The equation of state of the ionic t–V model on the chain

Spinless fermions move on an infinite one-dimensional lattice with sites A and B in each cell. Each cell's bonds, with the far end's cell offset in brackets, are A–B, B–A(1). Each site has two bonds.

  H = Σ_bonds [−t T_ij + V n_i n_j] + Σ_sites ε n_i,

with T_ij = c†_i c_j + h.c. and n_i = c†_i c_i. Here t = 1 and V = 2; ε = −1 on A; ε = 1 on B. Let e(n) be the ground-state energy per site at n fermions per site. What do bounds on it prove about the chemical potential, the charge gap at n = 1/2 and phase separation?

Bounds are rounded outwards (lower ones down, upper ones up), and the lines' intercepts down. Percentages come from the printed numbers.

Lower bounds come from Anderson's argument. In a symmetry-averaged state equivalent terms have equal means, so one cell of H − μ Σ n_i has the same mean as any cluster operator h with the same total coefficient for each type of term. That mean is at least the lowest level of h over all particle numbers. The coefficients are optimized on the sites A0 B0 A1 B1 A2 B2, and then on A0 B0 A1 B1 A2 B2 A3 B3 A4 B4 A5 B5 A6, there with T_ij and n_i n_j allowed on further pairs, in 3 s a point. Sites are named by position, so B1 is site B of cell 1. Upper bounds are from matrix-product states of bond dimension up to 56. The gap between the two is given relative to the energy that the upper bound gains over uncorrelated sites, filled at random so as to minimize just the on-site terms.

At n = 1/2, with sites numbered from 1 as listed, the coefficients on six sites, at μ = 1.283, round to
  h = −0.241 T_12 − 0.647 T_23 − 0.703 T_34 − 0.405 T_45 − 0.004 T_56 + 0.707 n_1 n_2 + 1.025 n_2 n_3 + 1.202 n_3 n_4 + 0.705 n_4 n_5 + 0.361 n_5 n_6 + 0.002 n_1 − 1.965 n_3 − 0.32 n_5 − 0.082 n_2 + 0.111 n_4 − 0.312 n_6.
With 0, 1, 2, … fermions the lowest levels are about 0.00, −2.36, −2.727, −2.729, −2.700, −0.99, 1.43. The proved minimum gives e ≥ [−2.7291 + 1.283]/2 ≥ −0.7231.

The table's other lower bounds, including all those on 13 sites, come from separate certificates that are not shown. Unless stated otherwise, what follows uses the better lower bound in each row. Each certificate holds at every density, as a line of slope μ below e(n).
n | lower bound, 6 sites | lower bound, 13 sites | upper bound | uncorrelated sites | gap | the better bound's line
1/6 | −0.3727 | −0.3595 | −0.3570 | −0.1667 | 1.3% | −0.0364 − 1.939n
1/4 | −0.5177 | −0.5071 | −0.5036 | −0.2500 | 1.4% | −0.1199 − 1.549n
1/3 | −0.6375 | −0.6154 | −0.6117 | −0.3333 | 1.3% | −0.2674 − 1.044n
3/8 | −0.6673 | −0.6530 | −0.6498 | −0.3750 | 1.2% | −0.3748 − 0.742n
1/2 | −0.7231 | −0.7212 | −0.7211 | −0.5000 | 0.045% | −0.7512 + 0.06n
2/3 | 0.0292 | 0.0504 | 0.0550 | 0.3333 | 1.7% | −3.3043 + 5.032n
3/4 | 0.4823 | 0.4919 | 0.4964 | 0.7500 | 1.8% | −3.6586 + 5.534n
5/6 | 0.9606 | 0.9731 | 0.9763 | 1.1667 | 1.7% | −3.9678 + 5.929n
7/8 | 1.2204 | 1.2251 | 1.2269 | 1.3750 | 1.2% | −4.1142 + 6.102n
Exactly, e(0) = 0 and e(1) = 2.

Since e is convex, its slopes on either side of n lie between those of any chords to a lower and a higher density. The best chords give:
  n = 1/6: μ ≥ (−0.3595 − 0)/(1/6) ≥ −2.16 and μ ≤ (−0.5036 + 0.3595)/(1/12) ≤ −1.72
  n = 1/4: μ ≥ (−0.5071 + 0.3570)/(1/12) ≥ −1.81 and μ ≤ (−0.6117 + 0.5071)/(1/12) ≤ −1.25
  n = 1/3: μ ≥ (−0.6154 + 0.5036)/(1/12) ≥ −1.35 and μ ≤ (−0.6498 + 0.6154)/(1/24) ≤ −0.82
  n = 3/8: μ ≥ (−0.6530 + 0.6117)/(1/24) ≥ −1.00 and μ ≤ (−0.7211 + 0.6530)/0.125 ≤ −0.54
  n = 1/2: μ ≥ (−0.7212 + 0.6498)/0.125 ≥ −0.58 and μ ≤ (0.0550 + 0.7212)/(1/6) ≤ 4.66
  n = 2/3: μ ≥ (0.0504 + 0.7211)/(1/6) ≥ 4.62 and μ ≤ (0.4964 − 0.0504)/(1/12) ≤ 5.36
  n = 3/4: μ ≥ (0.4919 − 0.0550)/(1/12) ≥ 5.24 and μ ≤ (0.9763 − 0.4919)/(1/12) ≤ 5.82
  n = 5/6: μ ≥ (0.9731 − 0.4964)/(1/12) ≥ 5.72 and μ ≤ (1.2269 − 0.9731)/(1/24) ≤ 6.10
  n = 7/8: μ ≥ (1.2251 − 0.9763)/(1/24) ≥ 5.97 and μ ≤ (2 − 1.2251)/0.125 ≤ 6.20
The charge gap at n = 1/2, the jump of the slope, is at most 4.66 + 0.58 = 5.24. Chords cannot show that it is positive.

If two densities coexist, e is linear between them. That rules out these pairs, and any that enclose them:
  0 and 1/4: mixed with weights 1/3 and 2/3, they have energy at least −0.3381, but e(1/6) ≤ −0.3570;
  1/6 and 1/3: mixed with weights 1/2 and 1/2, they have energy at least −0.4875, but e(1/4) ≤ −0.5036;
  1/4 and 3/8: mixed with weights 1/3 and 2/3, they have energy at least −0.6044, but e(1/3) ≤ −0.6117;
  1/3 and 1/2: mixed with weights 3/4 and 1/4, they have energy at least −0.6419, but e(3/8) ≤ −0.6498;
  3/8 and 2/3: mixed with weights 4/7 and 3/7, they have energy at least −0.3516, but e(1/2) ≤ −0.7211;
  1/2 and 3/4: mixed with weights 1/3 and 2/3, they have energy at least 0.0875, but e(2/3) ≤ 0.0550;
  2/3 and 5/6: mixed with weights 1/2 and 1/2, they have energy at least 0.5117, but e(3/4) ≤ 0.4964;
  3/4 and 7/8: mixed with weights 1/3 and 2/3, they have energy at least 0.9807, but e(5/6) ≤ 0.9763;
  5/6 and 1: mixed with weights 3/4 and 1/4, they have energy at least 1.2298, but e(7/8) ≤ 1.2269.

At a given μ the density minimizes e − μn. A line a + sn and a trial value Φ of e − μn then require a + (s − μ)n ≤ Φ.
  At μ = −0.5 the state with n = 1/2 reaches −0.4711, so n ≥ (−0.4711 + 0.3748)/(−0.742 + 0.5) ≥ 0.39 and n ≤ (−0.4711 + 0.7512)/(0.06 + 0.5) ≤ 0.51.
  At μ = 1.5 the state with n = 1/2 reaches −1.4711, so n ≥ (−1.4711 + 0.7512)/(0.06 − 1.5) ≥ 0.49 and n ≤ (−1.4711 + 3.3043)/(5.032 − 1.5) ≤ 0.52.
  At μ = 3 the state with n = 1/2 reaches −2.2211, so n ≥ (−2.2211 + 0.7512)/(0.06 − 3) ≥ 0.49 and n ≤ (−2.2211 + 3.3043)/(5.032 − 3) ≤ 0.54.
  At μ = 4.5 the state with n = 1/2 reaches −2.9711, so n ≥ (−2.9711 + 0.7512)/(0.06 − 4.5) ≥ 0.49 and n ≤ (−2.9711 + 3.3043)/(5.032 − 4.5) ≤ 0.63.